The 3pπ level of BBe⁸⁺ at R = 0.6 bohr

An electron in ℝ³ has H = −½Δ − 5/r_A − 4/r_B in atomic units, with A and B fixed 0.6 apart. In ξ = (r_A+r_B)/0.6 and η = (r_B−r_A)/0.6, 3pπ has axial angular momentum m = 1, one node in ξ and no node in η. We enclose the 3pπ eigenvalue E.

Bounds are rounded outwards (lower ones down, upper ones up). Gaps and percentages come from the printed numbers, unless stated otherwise.

At R = 0 the level is the 3p state of charge 9, at −9/2. At large R, 3pπ becomes A's n = 3 parabolic state with n₁ = 1, n₂ = 0, at −25/18.

With E = −(50/9)p², 2r_Ar_B(H−E) splits into
X = −∂(ξ²−1)∂ + 1/(ξ²−1) + p²(ξ²−1) − 5.4ξ on ξ > 1 and Y = −∂(1−η²)∂ + 1/(1−η²) + p²(1−η²) − 0.6η on |η| < 1.
Let α be X's second eigenvalue, and β Y's lowest. Both grow with p, and they cancel at the p of 3pπ. So any p and λ with α ≥ λ ≥ −β prove E ≥ −(50/9)p², and the reverse inequalities prove the reverse.

For a lower bound take p = 0.84 and λ = −2.5, and put ν = 5.4/2p = 45/14 and x = 1.68(ξ−1). Expand in Laguerre functions, f = √x e^(−x/2) Σ cₖLₖ⁽¹⁾(x), whose squared norms go as the binomials C(k+1,1). X is the diagonal 3.36(k+1) − ν(ν−1) − 5.4, plus D†D with D = x d/dx + x/2 − 31/14, minus 0.84/(x+3.36). D†D is a sum of squares that link neighbouring k. The last term is −1/4 plus more squares, since f²x/(x+3.36) is the minimum of (f−d)² + xd²/3.36 over a second series d with coefficients dₖ. Dropping the squares that reach k ≥ 3 can only lower X + 2.5. It leaves a diagonal tail ≥ 3.17 and this form, exact in the proof and rounded here:
−6.907c₀² − 7.095c₁² − 0.5620c₂² + (1.714c₀ + 2c₁)² + 2(0.7143c₁ + 3c₂)² + 0.25(c₀ − d₀)² + 0.5(c₁ − d₁)² + 0.75(c₂ − d₂)² + 0.1488(d₀ − d₁)² + 0.4464(d₁ − d₂)².
Gaussian elimination, here and below on the exact form, gives the pivots 0.399 (d₀), −3.88 (c₀), 1.04 (d₁), 1.13 (c₁), 0.950 (d₂), 1.94 (c₂). Each negative one counts an eigenvalue under λ, and with one negative pivot, α ≥ −2.5.

On series Σ (2l+1)uₗPₗ⁽¹⁾(η) of associated Legendre functions, Y − 2.5 has the form Σ C(l+1,2)[(2l+1)(l²+l−3.1)uₗ² + 0.6(l+2)(uₗ−uₗ₊₁)² + 0.7056(l+2)(l+3)(uₗ−uₗ₊₂)²/(2l+3)]. Dropping the squares that reach l ≥ 5 leaves a tail ≥ 26.9 and this symmetric 4×4 band matrix:
l | diagonal | to l+1 | to l+2 | pivot
1 | 0.1934 | −1.8 | −1.693 | 0.193
2 | 58.55 | −7.2 | −6.048 | 41.8
3 | 400.7 | −18 | – | 373
4 | 1545 | – | – | 1543
With no negative pivot, β ≥ 2.5 and E ≥ −(50/9)(0.84)² ≥ −3.920.

For an upper bound keep every square, but set the coefficients with k ≥ 3 or l ≥ 5 to zero, which can only raise α and β. At p = 0.835, λ = −2.55 and ν = 540/167, X + 2.55 gives
−6.982c₀² − 7.284c₁² − 0.9066c₂² + (1.734c₀ + 2c₁)² + 2(0.7335c₁ + 3c₂)² + 3(−0.2665c₂)² + 0.25(c₀ − d₀)² + 0.5(c₁ − d₁)² + 0.75(c₂ − d₂)² + 0.1497(d₀ − d₁)² + 0.4491(d₁ − d₂)² + 0.8982d₂²,
with pivots 0.400 (d₀), −3.88 (c₀), 1.04 (d₁), 1.06 (c₁), 1.85 (d₂), −0.243 (c₂), so α < −2.55. Y − 2.55 gives Σ C(l+1,2)[(2l+1)(l²+l−3.15)uₗ² + 0.6(l+2)(uₗ−uₗ₊₁)² + 0.697225(l+2)(l+3)(uₗ−uₗ₊₂)²/(2l+3)], which is about −2.2 at (u₁, u₂, u₃, u₄) = (19, 1, 0, 0). So β < 2.55 and E < −3.873.

Keeping N Laguerre and L Legendre terms, and tuning p, gives these bounds on E. The spreads are the distances between the two bounds on α, and on β, at the true p.
N | L | α spread | β spread | lower | upper | gap/(−E) | time
0 | 0 | – | – | −6.06 | none | – | 5 ms
3 | 2 | 0.005 | 0.6 | −4.16 | −3.88 | 7.2% | 7 ms
3 | 4 | 0.005 | 0.0001 | −3.8838 | −3.8814 | 0.062% | 6 ms
4 | 4 | 0.0004 | 0.0001 | −3.88302 | −3.88281 | 0.0054% | 7 ms
5 | 6 | 4×10⁻⁵ | 4×10⁻⁹ | −3.882921 | −3.882901 | 0.00052% | 7 ms
6 | 6 | 7×10⁻⁶ | 4×10⁻⁹ | −3.8829141 | −3.8829109 | 8.2×10⁻⁵% | 8 ms
8 | 6 | 3×10⁻⁷ | 4×10⁻⁹ | −3.88291283 | −3.88291268 | 3.9×10⁻⁶% | 8 ms
The first row, with no squares, solves 8p + 2.7/p − 7.29/p² = 4.25. With long cuts but one whole group of squares omitted, the bound is −5.24 without D†D (35% too low), −4.15 without p²(1−η²) (6.9% too low), −4.15 without 0.6(1−η) (6.9% too low) and −3.926 without the differences of the dₖ (1.1% too low).

Uncertified, the eigenfunctions of X and Y for 3pπ have ⟨ξ⟩ = 3.015, ⟨ξ²⟩ = 13.05, ⟨η⟩ = 0.064 and ⟨η²⟩ = 0.209. So ⟨1/r_A⟩ = (10/3)(3.015 + 0.064)/(13.05 − 0.209) = 0.799, ⟨1/r_B⟩ = (10/3)(3.015 − 0.064)/(13.05 − 0.209) = 0.766. Their unrounded values give ⟨−½Δ⟩ = 3.17 and, by the virial theorem, dE/dR = 1.2.

Stretching BBe⁸⁺ in 3pπ, cuts that reach a gap of 0.01% before rounding give:
R | p | N | L | E
0.3 | 0.44 | 5 | 3 | [−4.2547, −4.2542]
0.6 | 0.84 | 4 | 4 | [−3.8831, −3.8828]
1 | 1.3 | 3 | 5 | [−3.4627, −3.4625]
1.5 | 1.9 | 3 | 5 | [−3.0690, −3.0686]
2.5 | 2.8 | 4 | 6 | [−2.5689, −2.5686]
5 | 5.1 | 4 | 9 | [−2.0594, −2.0593]